Forces and potentials from energy bounds for ¹Σg⁺, ³Σu⁺ and ¹Σu⁺ in He₄⁶⁺ (line, R = 0.8 bohr)

Two electrons move in the continuum around fixed nuclei: He(1), He(2), He(3) and He(4) lie on a line in that order, with spacing R, where R = 0.8. In atomic units Ĥ = h₁ + h₂ + 1/r₁₂, with h = −∇²/2 − 2/r_He(1) − 2/r_He(2) − 2/r_He(3) − 2/r_He(4). Energies omit the nuclear repulsion, 3·4/0.8 + 2·4/1.6 + 4/2.4 ≈ 21.667. The point group is D∞h, of whose rotations about the z axis only multiples of 45° are used to sort the states. In each of the sectors ¹Σg⁺ (totally symmetric), ³Σu⁺ (transforming like z) and ¹Σu⁺, the levels are E₀ ≤ E₁ ≤ …, with each multiplet counted once. What does an enclosure of E₀ prove about the exact state?

Bounds are rounded outwards (lower ones and ρ down, upper ones up), and the factor 2λ + 2c − s is rounded up. Relative widths come from the printed numbers.

Certified lower bounds on the levels of h include −8.484 (1σg), −6.971 (1σu), −5.263 (2σg) and −3.664 (2σu). Their sums bound the levels of Ĥ, as the repulsion is positive. Bazley's projection, 1/r₁₂ ≥ (Q r₁₂ Q)⁻¹ with Q spanned by the pairs of 33 orbitals, restores part of it:

sector | some low configurations without repulsion | Bazley's E₀ ≥ | Bazley's E₁ ≥
¹Σg⁺ | (1σg)² −16.968, (1σu)² −13.942, 1σg 2σg −13.747 | −15.750 | −13.099
³Σu⁺ | 1σg 1σu −15.455, 1σu 2σg −12.234, 1σg 2σu −12.148 | −14.699 | −11.604
¹Σu⁺ | 1σg 1σu −15.455, 1σu 2σg −12.234, 1σg 2σu −12.148 | −14.224 | −11.469

A normalized ψ of K correlated Gaussians has λ = ⟨Ĥ⟩ and r = (Ĥ − λ)ψ. Even with half its kinetic energy, h is certified to stay above −11.2. So with T the electrons' kinetic energy and any s > 0, Ĥ + c ≥ (T + s)/2 for c = 22.4 + s/2. Given ρ ≤ E₁ and μ ≥ ⟨r|(Ĥ + c)⁻¹|r⟩, the weighted Temple inequality bounds λ − E₀ by ε = μ(ρ + c)/(ρ − λ). Where Bazley's bound on E₀ is closer, ε is the distance to that. The part χ of ψ orthogonal to the exact state lies above ρ and has ⟨χ|Ĥ − E₀|χ⟩ ≤ ε, so ‖χ‖² ≤ b = ε/(ρ − λ) and ⟨χ|T|χ⟩ ≤ τ = 2ε + (2λ + 2c − s)b. By hydrogen's inequality ⟨χ|1/r|χ⟩ ≤ ‖χ‖‖∇χ‖, its 1/r₁₂ is at most √(bτ), and its Σ1/r over both electrons twice that. For an operator A ≥ 0, √⟨A⟩ obeys the triangle inequality, so the exact mean lies between the two values (√⟨ψ|A|ψ⟩ ± √⟨χ|A|χ⟩)², once the larger is divided by 1 − b. Each step is rounded outwards, with μ covering the rounding of λ, and each ± has one more unit in its last digit for the rounding of the root before it.

¹Σg⁺ has ρ = −13.099, s = 5 and c = 24.9. Some smaller bases give:

K | λ | μ | ε | b | τ | √(T in ψ) ± √τ | exact T
32 | −15.6757 | 0.00354 | 0.0163 | 0.00633 | 0.118 | 2.336 ± 0.345 | [3.9, 7.3]
64 | −15.67700 | 0.000424 | 0.00195 | 0.000757 | 0.0141 | 2.337 ± 0.120 | [4.9, 6.1]
128 | −15.677150 | 3.20×10⁻⁵ | 0.000147 | 5.71×10⁻⁵ | 0.00107 | 2.3367 ± 0.0329 | [5.30, 5.62]

At K = 256 (94 s), λ = −15.6771605 and μ = 3.47×10⁻⁶. Rounding up, ε = 0.0000159, b = 0.0000159/2.5781605 = 6.17×10⁻⁶, τ = 2·0.0000159 + 13.45·6.17×10⁻⁶ = 0.000115 and √(bτ) = 2.67×10⁻⁵.

A | mean in ψ | its root ± √(bound in χ) | exact mean | relative width
T | 5.46031 | 2.3367 ± 0.0109 | [5.40, 5.52] | 2.2%
1/r₁₂ | 1.175751 | 1.08432 ± 0.00518 | [1.164, 1.188] | 2.0%
Σ1/r_He(1) | 2.004243 | 1.41571 ± 0.00732 | [1.983, 2.026] | 2.1%
Σ1/r_He(2) | 3.574063 | 1.89052 ± 0.00732 | [3.546, 3.602] | 1.6%

³Σu⁺ has ρ = −11.604, s = 5 and c = 24.9. Some smaller bases give:

K | λ | μ | ε | b | τ | √(T in ψ) ± √τ | exact T
32 | −14.6776 | 0.00295 | 0.0128 | 0.00417 | 0.0901 | 2.533 ± 0.302 | [4.9, 8.1]
64 | −14.67867 | 0.000313 | 0.00136 | 0.000443 | 0.00957 | 2.5329 ± 0.0980 | [5.92, 6.93]
128 | −14.678783 | 2.72×10⁻⁵ | 0.000118 | 3.84×10⁻⁵ | 0.000830 | 2.5329 ± 0.0290 | [6.26, 6.57]

At K = 256 (85 s), λ = −14.6787916 and μ = 3.86×10⁻⁶. Rounding up, ε = 0.0000167, b = 0.0000167/3.0747916 = 5.44×10⁻⁶, τ = 2·0.0000167 + 15.45·5.44×10⁻⁶ = 0.000118 and √(bτ) = 2.54×10⁻⁵.

A | mean in ψ | its root ± √(bound in χ) | exact mean | relative width
T | 6.41556 | 2.5329 ± 0.0110 | [6.35, 6.48] | 2.0%
1/r₁₂ | 0.749055 | 0.86548 ± 0.00505 | [0.740, 0.758] | 2.4%
Σ1/r_He(1) | 2.302175 | 1.51729 ± 0.00714 | [2.280, 2.324] | 1.9%
Σ1/r_He(2) | 3.158675 | 1.77727 ± 0.00714 | [3.133, 3.185] | 1.6%

¹Σu⁺ has ρ = −11.469, s = 5 and c = 24.9. Some smaller bases give:

K | λ | μ | ε | b | τ | √(T in ψ) ± √τ | exact T
32 | −14.1198 | 0.00463 | 0.0235 | 0.00887 | 0.194 | 2.472 ± 0.442 | [4.1, 8.6]
64 | −14.12155 | 0.000557 | 0.00283 | 0.00107 | 0.0234 | 2.473 ± 0.154 | [5.3, 7.0]
128 | −14.121752 | 4.27×10⁻⁵ | 0.000217 | 8.19×10⁻⁵ | 0.00180 | 2.4727 ± 0.0426 | [5.90, 6.33]

At K = 256 (72 s), λ = −14.1217663 and μ = 5.76×10⁻⁶. Rounding up, ε = 0.0000292, b = 0.0000292/2.6527663 = 1.11×10⁻⁵, τ = 2·0.0000292 + 16.56·1.11×10⁻⁵ = 0.000243 and √(bτ) = 5.20×10⁻⁵.

A | mean in ψ | its root ± √(bound in χ) | exact mean | relative width
T | 6.11451 | 2.4728 ± 0.0157 | [6.03, 6.20] | 2.8%
1/r₁₂ | 1.218389 | 1.10381 ± 0.00723 | [1.202, 1.235] | 2.7%
Σ1/r_He(1) | 2.24652 | 1.4988 ± 0.0103 | [2.215, 2.278] | 2.8%
Σ1/r_He(2) | 3.11715 | 1.7655 ± 0.0103 | [3.080, 3.154] | 2.4%

The total energy E is E₀ ∈ [λ − ε, λ] plus the centres' own [21.6666, 21.6667]. The virial theorem gives the force on a uniform stretch, −R dE/dR = E + ⟨T⟩:

state | E | E + ⟨T⟩ | dE/dR | the frame tends to
¹Σg⁺ | [5.9894, 5.9896] | [11.3894, 11.5096] | [−14.39, −14.23] | expand
³Σu⁺ | [6.9877, 6.9880] | [13.3377, 13.4680] | [−16.84, −16.67] | expand
¹Σu⁺ | [7.5448, 7.5450] | [13.5748, 13.7450] | [−17.19, −16.96] | expand

The exact means are ordered (with overlapping ones in braces) as follows.
T: ¹Σg⁺ < ¹Σu⁺ < ³Σu⁺
1/r₁₂: ³Σu⁺ < ¹Σg⁺ < ¹Σu⁺
Σ1/r_He(1): ¹Σg⁺ < ¹Σu⁺ < ³Σu⁺
Σ1/r_He(2): {¹Σu⁺, ³Σu⁺} < ¹Σg⁺